Bounds on the spin states of ions of spin 1/2 and 1 joined by a ligand at 150°

The cluster has five orbitals and seven electrons, with model parameters in eV:
- ion A: orbital d₁ at ε = −1; U = 5
- ligand L: orbitals x and y at ε = −6; U = 4, J = 1.2
- ion B: orbitals d₁ and d₂ at ε = −4.4; U = 5, J = 0.8
Each atom has Σ εᵢnᵢ + U Σ nᵢ↑nᵢ↓, plus Kanamori's (U − 5J/2)nᵢnⱼ − 2J Sᵢ·Sⱼ + J(c†ᵢ↑c†ᵢ↓cⱼ↓cⱼ↑ + h.c.) for each pair of its orbitals. The hopping −t Σσ (c†ᵢσ cⱼσ + h.c.) has t = 0.58 for A(d₁)–L(x); t = −0.58 for B(d₁)–L(x); t = 0.16 for A(d₁)–L(y) and B(d₁)–L(y).

E(S) is this finite model's lowest energy with total spin S, measured from −19.2 eV, the rounded minimum without hopping. Which spin is lowest, and how much of the Hilbert space does a proof need?

Bounds are rounded outwards (lower ones down, upper ones up, after a tiny safety margin that can shift even round values). Differences and percentages come from the printed numbers.

Write n(s) for an atom with n electrons and spin s. The atomic multiplets used below are
- A: 0(0) at 0; 1(1/2) at −1; 2(0) at 3
- L: 2(1) at −11.6; 2(0) at −9.2 and −6.8; 3(1/2) at −12; 4(0) at −12
- B: 1(1/2) at −4.4; 2(1) at −6.2; 2(0) at −4.6; 3(1/2) at −2.2

Sort the states of spin S into classes by the multiplet on each atom. If a state's parts have lengths xₖ, then ⟨H⟩ ≥ Σ fₖxₖ² − 2Σ τₖₗxₖxₗ, where fₖ is class k's atomic energy and τₖₗ, for l < k, is the norm of the hopping between two classes. So this comparison matrix's lowest eigenvalue bounds E(S) from below. H also conserves the parity of the electron count in each of {A(d₁), L(x), L(y), B(d₁)} and B(d₂), so each parity sector can have its own matrix, and E(S) is at least the least of their bounds. Numerically a lowest state lies in (even, odd) for S = 1/2 and 3/2. There the matrix has 10 classes for S = 1/2 and four classes for S = 3/2.

class | A L B | f | τ to earlier rows, S = 1/2 | τ to earlier rows, S = 3/2 | x² at the bound, S = 1/2 | true weight
1 | 1(1/2) 4(0) 2(1) | 0 | – | – | 0.947 | 0.956
2 | 1(1/2) 4(0) 2(0) | 1.6 | – | no such state | 0.003 | <10⁻⁵
3 | 1(1/2) 3(1/2) 3(1/2) | 4 | 0.602 to 1, 0.602 to 2 | 0.602 to 1 | 0.026 | 0.022
4 | 2(0) 3(1/2) 2(1) | 4 | 0.602 to 1 | 0.602 to 1 | 0.022 | 0.021
5 | 0(0) 4(0) 3(1/2) | 5 | 0.851 to 3 | no such state | 0.0007 | 0.0003
6 | 2(0) 3(1/2) 2(0) | 5.6 | 0.602 to 2 | no such state | 0.0001 | <10⁻⁵
7 | 2(0) 4(0) 1(1/2) | 5.8 | 0.737 to 4, 0.425 to 6 | no such state | 0.0004 | 0.0002
8 | 2(0) 2(1) 3(1/2) | 8.4 | 0.602 to 3, 0.301 to 4, 0.521 to 6 | 0.602 to 3, 0.602 to 4 | 0.0003 | 0.00003
9 | 2(0) 2(0) 3(1/2) | 10.8 | 0.602 to 3, 0.521 to 4, 0.301 to 6 | no such state | 0.0003 | 0.0002
10 | 2(0) 2(0) 3(1/2) | 13.2 | 0.602 to 3, 0.521 to 4, 0.301 to 6 | no such state | 0.0002 | 0.0001

With their entries unrounded, the matrices' lowest eigenvalues are at least −0.1904 and −0.1770. Next, keep all states below a cut in f. Alone they give an upper bound. Keeping their coupling to the rest, whose own block is replaced by floors from its comparison matrix, gives a lower bound. For S = 1/2 the cuts keep 1, 3, 22, 26 and 38 of 40 states. The last row is a verified diagonalization, and the others took 0.1 s in all.

method | E(1/2) | E(3/2)
classes by charge alone | ≥ −0.2759 | ≥ −0.1776
classes by multiplet | ≥ −0.1958 | ≥ −0.1776
classes by multiplet and parity | ≥ −0.1904 | ≥ −0.1770
cut at 1 eV | [−0.191, 0.001] | [−0.177, 0.001]
cut at 3 eV | [−0.191, 0.001] | [−0.177, 0.001]
cut at 6 eV | [−0.1801, −0.1764] | [−0.1744, −0.1734]
cut at 10 eV | [−0.1801, −0.1766] | [−0.1744, −0.1743]
cut at 16 eV | [−0.1801, −0.1800] | [−0.1744, −0.1743]
all states | [−0.18009, −0.18008] | [−0.17439, −0.17438]

For S = 1/2 the multiplet bound in the sector shown misses the last row's upper end by 0.01032 eV, or 5.7% of |E(1/2)|, which measures the gain from hopping. Making the true state's couplings between classes all negative changes nothing, so the slack comes from its parts not attaining the norms and floors. The ground state is a doublet, and the quartet is 5.69 to 5.71 meV higher. Given its upper bound, the rows down to classes by charge alone already exclude the other spin shown.

With every hopping scaled, the bound by multiplet and parity and a numerical eigenvector give these brackets.

factor | E(1/2) | E(3/2) | width/|E(1/2)|
0.25 | [−0.01135, −0.01130] | [−0.01130, −0.01128] | 0.44%
0.5 | [−0.04584, −0.04519] | [−0.04499, −0.04481] | 1.4%
1.5 | [−0.453, −0.402] | [−0.388, −0.376] | 13%
2 | [−0.856, −0.709] | [−0.667, −0.636] | 21%